Zero-point energy of AlCN with the exact kinetic energy

In AlCN, let ρ₁ and ρ₂ be the vectors from the central C to Al and N, in units of 2.031 and 1.158 Å, and θ the angle between them. Put uᵢ = 1/|ρᵢ|, zᵢ = 1 − uᵢ and d = cos θ + 1. With the commonest isotopes and the centre of mass removed, in cm⁻¹,

H = −0.1515∇₁² − 0.8978∇₂² − (0.5836∇₁ + 1.024∇₂)² + V₁ + V₂ + (0.1515u₁² + 0.8978u₂²)(2740d − 660d²) + W,
V₁ = 170000z₁² − 75000z₁³ + 100000z₁⁶,
V₂ = 629000z₂² − 384000z₂³ + 2000000z₂⁶,
W = −7900z₁z₂.

The potential was fitted to B3LYP/def2-TZVPP gradients near equilibrium, except for the sixth powers, which were added to keep each Vᵢ above most of its quadratic term. The bend had its last coefficient reduced in size, to leave it one minimum. The rounded numbers define H. Bound the lowest of its levels E₀ ≤ E₁ ≤ … with zero angular momentum. All claims are about this model, not about experiment.

Bounds, including any figure marked "at least", are rounded outwards (lower ones down, upper ones up), and the coefficients of inequalities in the safe direction. Gaps and percentages come from the printed bounds.

Three steps lead to a solvable operator below H. The term with the sum of gradients is the central C atom's kinetic energy, which is nonnegative and is dropped. By Sturm's theorem V₁ ≥ 137000z₁² and V₂ ≥ 524000z₂². And completing squares, −7900z₁z₂ ≥ −4410z₁² − 3540z₂².

At zero angular momentum ψ depends only on the lengths ρᵢ and on c = cos θ, and on ρ₁ρ₂ψ each −∇ᵢ² acts as −∂²/∂ρᵢ² + uᵢ²L², with L² = −∂_c(1 − c²)∂_c. What is left therefore separates, since both bonds see the same angular operator L² + 2740d − 660d². Its lowest levels λ are at least 73.28, 218.86 and 361.94, as found in Legendre polynomials with the potential among high degrees replaced by its minimum.

Each bond is then a Kratzer problem k(−∂²/∂ρ² + λu²) + Dz², with levels D(1 − g/n²) for g = D/k and n = v + ½ + √(g + λ + ¼), v = 0, 1, …. For C–Al, k = 0.1515 and D = 137000 − 4410 = 132590, so g ≈ 875182 and the lowest has n − √g ≈ 0.539299 and an energy of at least 152.73. For C–N, k = 0.8978 and D = 524000 − 3540 = 520460, so g ≈ 579706 and the lowest has n − √g ≈ 0.548286 and an energy of at least 748.77. Adding the two bonds' energies at the same λ, for quanta (v₁, v₂, angular), gives E₀ ≥ 901.5 from (0, 0, 0), E₁ ≥ 1053.9 from (0, 0, 1), E₂ ≥ 1184.02 from (1, 0, 0) and E₃ ≥ 1203.59 from (0, 0, 2) (100 ms).

That bound on E₀ is 588 under the best upper bound below, or 39% of E₀. In the best trial state below (uncertified), the central atom's kinetic energy accounts for 391 of it, the lowered stretching curves for 114 and the cross terms for 8; the other 75 is gained by relaxing the state.

Temple's inequality needs a bound on E₁ above E₀ ≈ 1489.2, and 1053.9 is below it. Call the separable operator H₀. The levels of H₀ + t(H − H₀) rise with t, so a lower bound at one t holds at all larger t, and for H. If at some t a level's Ritz value is under the known bound on the next, Lehmann's method bounds that level and all lower ones from below. Starting from the separable state (3, 0, 0), with 520 functions (26 s):

t | known | Ritz value of the level beneath, at this t | new bounds
0.06 | E₁₂ ≥ 1746.35 | 1726.4 | E₁₁ ≥ 1726.3, E₉ ≥ 1711.1
0.16 | E₉ ≥ 1711.1 | 1701.7 | E₈ ≥ 1701.7, E₆ ≥ 1670.3
0.28 | E₆ ≥ 1670.3 | 1659.5 | E₅ ≥ 1659.4, E₄ ≥ 1642.7
0.46 | E₄ ≥ 1642.7 | 1625.7 | E₃ ≥ 1625.6
0.5 | E₃ ≥ 1625.6 | 1613.8 | E₂ ≥ 1613.8
0.74 | E₂ ≥ 1613.8 | 1601.9 | E₁ ≥ 1601.9

Now take ρ₁^588.4 exp(−588ρ₁) ρ₂^568.6 exp(−568ρ₂) (1 − cos θ)^40 times a polynomial in ρ₁, ρ₂ and cos θ. All integrals are rational multiples of its norm (3.2 s). The Ritz energy ε is an upper bound, and with E₁ ≥ 1601.9 and the variance σ², Temple's lower bound is ε − σ²/(1601.9 − ε), provided that the denominator is positive.

degree | functions | ε | σ² | Temple's bound | gap/E₀
0 | 1 | 1534.7 | 110100 | below 0 | –
2 | 10 | 1492 | 8933 | 1410 | 5.5%
4 | 35 | 1489.4 | 663.4 | 1483.4 | 0.40%
6 | 84 | 1489.24 | 48.42 | 1488.80 | 0.030%
8 | 165 | 1489.228 | 3.583 | 1489.195 | 0.0022%
10 | 286 | 1489.2272 | 0.2559 | 1489.2248 | 0.00016%

So 1489.2248 ≤ E₀ ≤ 1489.2272 for AlCN. The harmonic frequencies of this H are 2246.55, 451.21, 144.55 and 144.55, and half their sum, 1493.43, is too high by at least 4.2. The best state has ⟨z₁⟩ = 0.00223, ⟨z₂⟩ = 0.00273 and ⟨d⟩ = 0.025, uncertified.

Gaps and ratios use the printed bounds unless stated. Intermediate decimals and uncertified values are each rounded from full precision. The final lower bound is the row of degree 10.